A Landau-level droplet of eight spin-polarized fermions at L = 74 with V₁ and V₃ repulsion: bounds from smaller clusters

Eight spin-polarized fermions in the plane are restricted to one Landau level, with orbitals of angular momentum 0, 1, 2, … and total angular momentum L = 74, which leaves 19,805 states. A pair of relative angular momentum m (odd) has the energy V_m = 1 at m = 1, 0.25 at m = 3 and 0 beyond. Bound the least interaction energy E.

Bounds are rounded outwards (lower ones down, upper ones up), the certificate's constant down, and the first term of each S(x) up. Gaps come from the printed numbers.

The energy is Σ V_m n_m, where n_m ≥ 0 is the mean number of pairs with that m, so conditions on the n_m bound it from below. The m of the 28 pairs sum to 8/2 times the part of L that isn't in the centre of mass, so Σ m n_m ≤ 8·74/2 = 296, a mean m ≤ 74/7. That allows n₅ = 28, so it gives only E ≥ 0.

The guiding-centre structure factor at wave number √x is a mean square. Averaged over directions, that says S(x) = 4 exp(x/2) + Σ n_m L_m(x) ≥ 0, with Laguerre's L_m. With the first term rounded up, that optimum has S(0.7) ≈ 5.68 + 28·(−0.573) ≈ −10.4. Imposing it at 19 points up to x = 5 gives 0.42, at n₃ ≈ 1.68, n₅ ≈ 14.04, n₁₅ ≈ 2.13, n₁₇ ≈ 8.23, n₂₅ ≈ 1.44 and n₂₇ ≈ 0.474 (rounded afterwards). The rounded certificate is V_m ≥ 0.4703 − 0.02393 m + 0.01988 L_m(0.3) + 0.7828 L_m(0.4) + 0.2173 L_m(1) + 0.04298 L_m(1.2) for m = 1, 3, …, 73, so E ≥ 28·0.4703 − 0.02393·296 − 0.01988·4.65 − 0.7828·4.89 − 0.2173·6.6 − 0.04298·7.29 ≥ 0.41. The unrounded certificate, which isn't printed, proves the stronger 0.42.

Clusters give another bound. Let e_k(M) be the least energy of k particles with angular momentum M. Any k of the eight have the same energy per pair as the whole, and a mean internal M ≤ 74(k − 1)/7, so the lower convex hull of e_k over all M ≤ 74 bounds that energy. Only M near the mean are listed, but the hull also takes in the others, bounded by diagonalization or by the hull for k − 1.
k = 3, mean M ≤ 148/7: the bound on e₃(15) is already 0, so there is no gain.
k = 4, mean M ≤ 222/7: the bound on e₄(30) is already 0, so there is no gain.

From above, the best single configuration, in the orbitals 0, 1, 9, 10, 12, 13, 14, 15, has n₁, n₃, …, n₁₅ ≈ 2.81, 3.61, 4.30, 3.64, 2.91, 1.89, 1.07, 0.95 and, from all its unrounded n_m, E ≤ 3.71. Diagonalization gives 0.97, 5.06, 5.02, 2.81, 1.91, 1.85, 1.96, 1.89 and E ≤ 2.24.
bound | largest matrix | E ≥ | gap/2.24 | time
pairs | 1 | 0.00 | 100% | –
pairs and S(x) | 1 | 0.42 | 81% | 0.9 s
k = 3 | 56 | 0.00 | 100% | 30 ms
k = 4 | 297 | 0.00 | 100% | 90 ms

For L = 71 to 76, the best of these methods, rerun at each L, put E in [0.71, 2.33], [0.61, 2.31], [0.51, 2.27], [0.42, 2.24], [0.33, 2.21], [0.24, 1.89].